A Landau-level droplet of eight bosons at L = 19 with V₀ and V₂ repulsion: bounds from smaller clusters

Eight bosons in the plane are restricted to one Landau level, with orbitals of angular momentum 0, 1, 2, … and total angular momentum L = 19, which leaves 352 states. A pair of relative angular momentum m (even) has the energy V_m = 1 at m = 0, 0.5 at m = 2 and 0 beyond. Bound the least interaction energy E.

After allowing for any numerical error, bounds are rounded outwards (lower ones down, upper ones up). Gaps come from the printed numbers.

The energy is Σ V_m n_m, where n_m ≥ 0 is the mean number of pairs with that m, so conditions on the n_m bound it from below. The m of the 28 pairs sum to 8/2 times the part of L that isn't in the centre of mass, so Σ m n_m ≤ 8·19/2 = 76, a mean m ≤ 19/7. The optimum, on the convex hull of V_m, is n₀ = 9 and n₄ = 19, with V₀ = 1 and V₄ = 0, so E ≥ 9·1 + 19·0 → 9.00.

The guiding-centre structure factor at wave number √x is a mean square. Averaged over directions, that says S(x) = 4 exp(x/2) + Σ n_m L_m(x) ≥ 0, with Laguerre's L_m. That optimum satisfies this at all 19 points tried, so nothing is gained.

Clusters give another bound. Let e_k(M) be the least energy of k particles with angular momentum M. Any k of the eight have the same energy per pair as the whole, and a mean internal M ≤ 19(k − 1)/7, so the lower convex hull of e_k over all M ≤ 19 bounds that energy. Only M near the mean are listed, but the hull also takes in the others, bounded by diagonalization or by the hull for k − 1.
k = 3, mean M ≤ 38/7: for M = 1 to 10, e₃ ≥ 3, 2.25, 1.875, 1.5, 1.125, 0.75, 0.7499, 0.7499, 0.2078, 0.2078. The one internal state at M = 0 has 3 V₀. The hull rests on M = 0 and 6, so E ≥ (28/3)·[(2/21)·3 + (19/21)·0.75] ≥ 9.00.
k = 4, mean M ≤ 57/7: for M = 4 to 13, e₄ ≥ 4, 3.5, 3, 2.5, 2, 1.9999, 1.5463, 1.4878, 1.1506, 1.1506. The hull rests on M = 8 and 10, so E ≥ (28/6)·[(13/14)·2 + (1/14)·1.5463] ≥ 9.18.
k = 5, mean M ≤ 76/7: for M = 6 to 15, e₅ ≥ 6.25, 5.625, 5, 4.375, 3.75, 3.6486, 3.5615, 2.8103, 2.7419, 2.4804. The hull rests on M = 10 and 13, so E ≥ (28/10)·[(5/7)·3.75 + (2/7)·2.8103] ≥ 9.74.
k = 6, mean M ≤ 95/7: for M = 9 to 18, e₆ ≥ 8.25, 7.5, 6.75, 6, 5.9999, 5.3725, 4.9682, 4.6264, 4.6264, 4.0563. The hull rests on M = 12 and 15, so E ≥ (28/15)·[(10/21)·6 + (11/21)·4.9682] ≥ 10.19.
k = 7, mean M ≤ 114/7: for M = 12 to 19, e₇ ≥ 10.5, 9.625, 8.75, 8.7043, 8.1826, 7.4759, 7.2391, 6.7685. The hull rests on M = 14 and 17, so E ≥ (28/21)·[(5/21)·8.75 + (16/21)·7.4759] ≥ 10.37.

From above, the best single configuration, in the orbitals 2⁷ 5¹ (exponents are occupations), has n₀, n₂, …, n₁₄ ≈ 10.17, 5.36, 9.52, 2.95, 0, 0, 0, 0 and, from all its unrounded n_m, E ≤ 12.86. Diagonalization gives 7.84, 5.51, 11.94, 2.24, 0.46, 0.01, 5×10⁻⁶, 3×10⁻⁷ and E ≤ 10.60.
bound | largest matrix | E ≥ | gap/10.60 | time
pairs | 1 | 9.00 | 15% | –
pairs and S(x) | 1 | 9.00 | 15% | 4 ms
k = 3 | 14 | 9.00 | 15% | 9 ms
k = 4 | 64 | 9.18 | 13% | 10 ms
k = 5 | 101 | 9.74 | 8.1% | 10 ms
k = 6 | 235 | 10.19 | 3.9% | 30 ms
k = 7 | 300 | 10.37 | 2.2% | 30 ms

For L = 16 to 21, the best of these methods, rerun at each L, put E in [12.00, 12.01], [11.34, 12.01], [10.85, 11.28], [10.37, 10.60], [9.90, 10.18], [9.49, 10.02]. So it falls strictly on reaching L = 18, 19 and 20, where the lowest state can't be a centre-of-mass excitation.